18 free fermions in a hexomino

· A ·
B C D
E · F

A to F are unit squares. Spinless fermions fill the lowest 18 levels λₙ of the continuum −∇² in their union, which has hard walls. Bound each level and the total energy. How sharp is Yang's inequality?

Bounds are rounded outwards (lower ones down, upper ones up). Gaps and percentages come from the printed bounds.

With area 6, the Li–Yau bound on the sum is 2π×18²/6 ≥ 339.2. Cutting the region into rectangles, and freeing each side that isn't entirely wall, lowers every level. A rectangle's levels are π² times the sum of (half-waves/length)² along x and y:

piece | size | hard on | levels/π²
A | 1×1 | left, right, top | 1 + (1/2)² = 5/4; 1 + (3/2)² = 13/4; 2² + (1/2)² = 17/4; too high: 2² + (3/2)² = 25/4
BE | 1×2 | left, bottom, top | (1/2)² + (1/2)² = 1/2; (1/2)² + 1 = 5/4; (1/2)² + (3/2)² = 5/2; (3/2)² + (1/2)² = 5/2; (3/2)² + 1 = 13/4; (1/2)² + 2² = 17/4; too high: (3/2)² + (3/2)² = 9/2
C | 1×1 | bottom | 0 + (1/2)² = 1/4; 1 + (1/2)² = 5/4; 0 + (3/2)² = 9/4; 1 + (3/2)² = 13/4; 2² + (1/2)² = 17/4; too high: 0 + (5/2)² = 25/4
DF | 1×2 | right, bottom, top | (1/2)² + (1/2)² = 1/2; (1/2)² + 1 = 5/4; (1/2)² + (3/2)² = 5/2; (3/2)² + (1/2)² = 5/2; (3/2)² + 1 = 13/4; (1/2)² + 2² = 17/4; too high: (3/2)² + (3/2)² = 9/2

Hard partitions raise every level:

piece | size | levels/π²
AC, BE, DF | 1×2 | 1 + (1/2)² = 5/4; 1 + 1 = 2; 1 + (3/2)² = 13/4; 2² + (1/2)² = 17/4; 1 + 2² = 5; 2² + 1 = 5; too high: 2² + (3/2)² = 25/4

Crouzeix–Raviart levels μₙ on triangles of diameter at most h give 1/λₙ ≤ 1/μₙ + (0.1893h)² (Liu). This proves λ₂₀ ≥ 54.7, which lets the Lehmann–Goerisch method turn 19 piecewise polynomial Ritz functions into lower bounds. Level by level, there are four lower bounds and two upper ones:

n | ≥ cut | ≥ enclosing 3×3 box | ≥ Liu | ≥ Lehmann | ≤ Ritz | ≤ partitioned
1 | 2.46 | 2.19 | 7.39 | 7.5012 | 7.5013 | 12.34
2 | 4.93 | 5.48 | 9.97 | 10.0742 | 10.0743 | 12.34
3 | 4.93 | 5.48 | 11.85 | 11.9581 | 11.9582 | 12.34
4 | 12.33 | 8.77 | 16.47 | 16.5791 | 16.5792 | 19.74
5 | 12.33 | 10.96 | 16.69 | 16.8266 | 16.8267 | 19.74
6 | 12.33 | 10.96 | 19.60 | 19.7392 | 19.7393 | 19.74
7 | 12.33 | 14.25 | 24.36 | 24.6672 | 24.6674 | 32.08
8 | 22.20 | 14.25 | 28.53 | 28.9837 | 28.9840 | 32.08
9 | 24.67 | 18.64 | 30.25 | 30.6305 | 30.6309 | 32.08
10 | 24.67 | 18.64 | 30.84 | 31.3151 | 31.3156 | 41.95
11 | 24.67 | 19.73 | 34.98 | 35.6047 | 35.6052 | 41.95
12 | 24.67 | 21.93 | 37.53 | 38.4534 | 38.4546 | 41.95
13 | 32.07 | 21.93 | 42.18 | 43.0588 | 43.0617 | 49.35
14 | 32.07 | 27.41 | 43.63 | 44.5351 | 44.5380 | 49.35
15 | 32.07 | 27.41 | 45.32 | 46.2029 | 46.2082 | 49.35
16 | 32.07 | 28.51 | 46.02 | 46.9349 | 46.9412 | 49.35
17 | 41.94 | 28.51 | 48.40 | 49.3342 | 49.3497 | 49.35
18 | 41.94 | 31.80 | 48.40 | 49.3343 | 49.3497 | 49.35

Below, bracketing sums the cut and partitioned columns, and the finer Liu row and the last row sum theirs. The other rows are separate runs. Rows with a polynomial degree use Lehmann–Goerisch and Ritz, on meshes that are plain or graded towards the re-entrant corners. Liu's totals are compared with the last upper bound.

method | size | total ≥ | total ≤ | gap/upper | time
bracketing | 4 and 3 pieces | 394 | 615 | 36% | –
Liu, h = 0.35 | 260 edges | 439.5 | – | 20% | 50 ms
Liu, h = 0.088 | 4496 edges | 542.4 | – | 1.7% | 0.6 s
degree 2 | 69 functions | no bound, as Ritz value 19 is 65.67 | 607.3 | – | 7 ms
degree 3 | 175 functions | 502 | 559 | 10% | 20 ms
degree 3, graded | 583 functions | 525 | 555 | 5.4% | 60 ms
degree 5, graded | 2851 functions | 551.733 | 551.786 | 0.0096% | 0.2 s

In the plane, Yang's second inequality limits each level to three times the mean of those before it. For n = 2 to 18, the Ritz values make that at most 22.6, 26.4, 29.6, 34.6, 37.8, 41.4, 46.1, 51.2, 55.7, 59.5, 63.8, 68.1, 72.8, 77.2, 81.3, 85.0, 88.7. It comes closest at n = 13, where Lehmann's bound is 63% of the limit.